Casimir bounds for spins 3/2 and 5/2 on a polyhedron of 10 triangles and 4 quadrilaterals

Sites 1, 5, 6 have spin s = 3/2; sites 2, 3, 4, 7…11 have spin s = 5/2. H = Σ J Sᵢ·Sⱼ over 23 bonds:
J = 3 on 1–2, 1–4, 2–5, 4–5, 5–7, 5–10, 6–7, 6–10
J = 2 on 2–3, 2–11, 3–4, 3–8, 3–11, 4–8, 7–8, 7–9, 8–9, 8–11, 9–10, 9–11, 10–11
J = 1 on 1–5, 5–6
Bound E₀, the lowest of its 1.1×10⁸ energies, by splitting H into solvable pieces.

Bounds, including those in the coupled state's steps, are rounded outwards (lower ones down, upper ones up). Gaps, the slack and its shares come from the printed numbers.

If H is a sum of pieces, E₀ is at least the sum of their lowest eigenvalues. S(A) sums the spins on the sites A, so S(A)² = Σ s(s+1) + 2Σ Sᵢ·Sⱼ. Two such spins of sizes a and b, coupled to c (written a ⊗ b → c), have S(A)·S(B) = [c(c+1) − a(a+1) − b(b+1)]/2. Images are under the 4 symmetries generated by (2 4)(7 10)(8 11) and (1 6)(2 7)(3 9)(4 10)(8 11).

Minimizing each bond, E₀ ≥ −8×3×(3/2)×(5/2 + 1) − 2×(3/2)×(3/2 + 1) − 13×2×(5/2)×(5/2 + 1) = −361. That would need S₈·S(3,4,7,9,11) = −5×8.75 = −43.75, below its minimum −33.75.

A star is a site with some of its neighbours. A linear program shares the couplings among stars:
  S₅·S(1,2,4,7,10) ≥ −(3/2)×(23/2 + 1) = −18.75; likewise S₅·S(2,4,6,7,10)
  S₈·S(3,4,7,9,11) ≥ −(5/2)×(25/2 + 1) = −33.75; likewise S₁₁·S(2,3,8,9,10)
  S₂·S(1,3,5,11) ≥ −(5/2)×(8 + 1) = −22.5; likewise S₄·S(1,3,5,8), S₇·S(5,6,8,9) and S₁₀·S(5,6,9,11)
  S₃·S(2,4,8,11) ≥ −(5/2)×(10 + 1) = −27.5; likewise S₉·S(7,8,10,11)
  2 S₁·S(2,4) ≥ −2×(3/2)×(5 + 1) = −18; likewise S₆·S(7,10)
Pairs in several pieces get their full J: 2 + 1 = 3 on 1–2; 2×1 = 2 on 2–3, 2–11, 3–8, 8–11; 3×1 = 3 on 2–5 (and pairs equivalent by symmetry). So E₀ ≥ −2×18.75 − 2×33.75 − 4×22.5 − 2×27.5 − 2×18 = −286. No weights do better: ⟨Sᵢ·Sⱼ⟩ = −4.5 on 1–2, 1–4, 6–7, 6–10; −2.25 on 1–5, 5–6; −7.5 on 2–3, 3–4, 7–9, 9–10; −4.125 on 2–5, 4–5, 5–7, 5–10; −6.375 on 2–11, 4–8, 7–8, 10–11; −6.25 on 3–8, 3–11, 8–9, 9–11; −8.5 on 8–11 obeys all such inequalities at this energy. But it makes S(3,8,11)² = 26.25 + 2×(−2×6.25 − 8.5) = −15.75, below its minimum 0.75.

Adding triangles:
  2.5 S₅·S(2,4,7,10) ≥ −2.5×(3/2)×(10 + 1) = −41.25
  2.5 S₁·S(2,4) ≥ −2.5×(3/2)×(5 + 1) = −22.5; likewise S₆·S(7,10)
  0.25 S(1,2,5)² ≥ 0.25×(1/2)×(3/2) = 0.1875; likewise S(1,4,5)², S(5,6,7)² and S(5,6,10)²
  S(2,3,11)² ≥ (1/2)×(3/2) = 0.75; likewise S(3,4,8)², S(7,8,9)² and S(9,10,11)²
  2 S₈·S₁₁ ≥ −2×(5/2)×(5/2 + 1) = −17.5
Pairs in several pieces get their full J: 2.5 + 0.5 = 3 on 1–2, 2–5; 2×0.5 = 1 on 1–5 (and pairs equivalent by symmetry). Subtract the squares' s(s+1) terms, 2×3.75 + 13×8.75 = 121.25. So E₀ ≥ −41.25 − 2×22.5 + 4×0.1875 + 4×0.75 − 17.5 − 121.25 = −221.25. Bicliques such as S(2,4)·S(1,3,5) gain nothing.

S(A)², S(B)² and S(A)·S(B) commute, so mixed pieces are solvable too, bonded or not:
  −1.06 S(2,10,11)·S(4,7,8) + 0.47 S(2,10,11)² + 0.47 S(4,7,8)² is least at 15/2 ⊗ 15/2 → 15: −1.06×56.25 + 0.47×63.75 + 0.47×63.75 = 0.3
  −0.36 S(2,7)·S(4,5,10) + 0.11 S(2,7)² + 0.2 S(4,5,10)² is least at 5 ⊗ 9/2 → 19/2: −0.36×22.5 + 0.11×30 + 0.2×24.75 = 0.15 [2 images]
  2 S₃·S(2,4,8,11) + 0.53 S(2,4,8,11)² is least at 5/2 ⊗ 4 → 3/2: 2×(−12.5) + 0.53×20 = −14.4 [2 images]
  2.96 S₅·S(2,4,7,10) + 0.22 S(2,4,7,10)² is least at 3/2 ⊗ 10 → 17/2: 2.96×(−16.5) + 0.22×110 = −24.64
  3 S₁·S(2,4) + 0.14 S(2,4)² is least at 3/2 ⊗ 5 → 7/2: 3×(−9) + 0.14×30 = −22.8 [2 images]
  S₁·S₅ ≥ −(3/2)×(3/2 + 1) = −3.75; likewise S₅·S₆
  −0.66 S₂·S₁₀ ≥ −0.66×(5/2)×(5/2) = −4.125; likewise S₄·S₇
  0.94 S₈·S₁₁ ≥ −0.94×(5/2)×(5/2 + 1) = −8.225
Pairs in several pieces get their full J: 1.06 + 0.44 + 0.28 − 2×0.36 − 1.06 = 0 on 2–4; 2.96 + 0.4 − 0.36 = 3 on 2–5; 0.44 + 0.4 + 0.22 − 1.06 = 0 on 2–7; 1.06 − 1.06 = 0 on 2–8; 0.94 + 0.44 − 2×0.36 − 0.66 = 0 on 2–10; 1.06 + 0.94 = 2 on 2–11; 2×1.06 + 0.94 − 1.06 = 2 on 8–11 (and pairs equivalent by symmetry). Subtract the squares' s(s+1) terms, 9.74×8.75 + 0.4×3.75 = 86.725. So E₀ ≥ 0.3 + 2×0.15 − 2×14.4 − 24.64 − 2×22.8 − 2×3.75 − 2×4.125 − 8.225 − 86.725 = −209.14.

Any state's mean energy bounds E₀ from above. A collinear state with 2, 4, 7, 8, 10 down frustrates 1–5, 3–11, 4–8, 5–6, 7–8, 9–11 and gives −9×12.5 − 8×11.25 + 2×2.25 + 4×12.5 = −148. In a coupled state Sᵢ acts as gᵢS(A) (projection theorem), with g = 1 at first. Joining A to B adds the energy K times the product S(A)·S(B), where K = Σ J gᵢgⱼ over the bonds between them:
  Align S(2,4) to 5: g = 1/2.
  Align S(5,6,9) to 11/2: g = 3/11 for s = 3/2 and 5/11 for s = 5/2, inner bonds 1×2.25 = 2.25.
  S₁ with S(2,4), 3/2 ⊗ 5 → 7/2: product (15.75 − 3.75 − 30)/2 = −9, K = 2×3×(1/2) = 3, energy −27; g scales by (3.75 − 9)/15.75 = −1/3 and 4/3.
  S(1,2,4) with S₈, 7/2 ⊗ 5/2 → 6: product (42 − 15.75 − 8.75)/2 = 8.75, K = 2×(2/3) = 4/3, energy 35/3; g scales by (15.75 + 8.75)/42 = 7/12 and 5/12.
  S(1,2,4,8) with S₃, 6 ⊗ 5/2 → 7/2: product (15.75 − 42 − 8.75)/2 = −17.5, K = 2×2×(7/18) + 2×(5/12) = 43/18, energy −1505/36; g scales by (42 − 17.5)/15.75 = 14/9 and −5/9.
  S(5,6,9) with S₇, 11/2 ⊗ 5/2 → 3: product (12 − 35.75 − 8.75)/2 = −16.25, K = 2×3×(3/11) + 2×(5/11) = 28/11, energy −455/11; g scales by (35.75 − 16.25)/12 = 13/8 and −5/8.
  S(5,6,7,9) with S₁₁, 3 ⊗ 5/2 → 11/2: product (35.75 − 12 − 8.75)/2 = 7.5, K = 2×(65/88) = 65/44, energy 975/88; g scales by (12 + 7.5)/35.75 = 6/11 and 5/11.
  S(1,2,3,4,8) with S₁₀, 7/2 ⊗ 5/2 → 6: product (42 − 15.75 − 8.75)/2 = 8.75, K = 0, energy 0; g scales by (15.75 + 8.75)/42 = 7/12 and 5/12.
  S(1,2,3,4,8,10) with S(5,6,7,9,11), 6 ⊗ 11/2 → 1/2: product (0.75 − 42 − 35.75)/2 = −38.5, K > 2.2048, energy < −84.88.
So E₀ ≤ 2.25 − 27 + 35/3 − 1505/36 − 455/11 + 975/88 − 84.88 < −170.05, with S = 1/2.

method | certified E₀ | relative gap to −182.49
23 bonds | ≥ −361.00 | 97.8%
+ 183 stars | ≥ −286.00 | 57%
+ 10 triangles | ≥ −221.25 | 21%
+ 15 bicliques | ≥ −221.25 | 21%
13 pieces as above | ≥ −209.14 | 15%
best mixed pieces found on pairs, ≤ 6 connected sites, stars or bicliques (0.4 s) | ≥ −194.49 | 6.6%
SDP, ⟨O†O⟩ ≥ 0 for O linear in the spins (20 moments, <0.1 s) | ≥ −229.05 | 26%
SDP, O quadratic (456 moments, 0.5 s) | ≥ −184.92 | 1.3%
collinear | ≤ −148.00 | 19%
coupled | ≤ −170.05 | 6.8%
matrix-product state (80 multiplets kept, S = 1/2, 3 s) | ≤ −182.49 | 0

Uncertified ⟨Sᵢ·Sⱼ⟩, averaged over images, in the matrix-product state (coupled state in brackets): −4.25 (−4.33) on 1–2, 2.11 (1.95) on 1–5, −6.71 (−6.87) on 2–3, −3.79 (−3.72) on 2–5, −1.80 (−0.67) on 2–11, −0.97 (−0.49) on 3–8, −7.26 (−6.62) on 8–11. The last split's slack, −182.49 + 209.14 = 26.65, divides among its pieces by how far their means in that state (from unrounded correlations) exceed their minima:
piece | mean | minimum | share with images
S₁·S₅ | 2.1 | −3.75 | 44%
−1.06 S(2,10,11)·S(4,7,8) + 0.47 S(2,10,11)² + 0.47 S(4,7,8)² | 5.8 | 0.3 | 21%
2 S₃·S(2,4,8,11) + 0.53 S(2,4,8,11)² | −13.1 | −14.4 | 10%
3 S₁·S(2,4) + 0.14 S(2,4)² | −21.66 | −22.8 | 9%
−0.36 S(2,7)·S(4,5,10) + 0.11 S(2,7)² + 0.2 S(4,5,10)² | 1.02 | 0.15 | 7%
0.94 S₈·S₁₁ | −6.8 | −8.225 | 5%
−0.66 S₂·S₁₀ | −3.55 | −4.125 | 4%
2.96 S₅·S(2,4,7,10) + 0.22 S(2,4,7,10)² | −24.40 | −24.64 | 1%
Rounding makes the shares total 101%.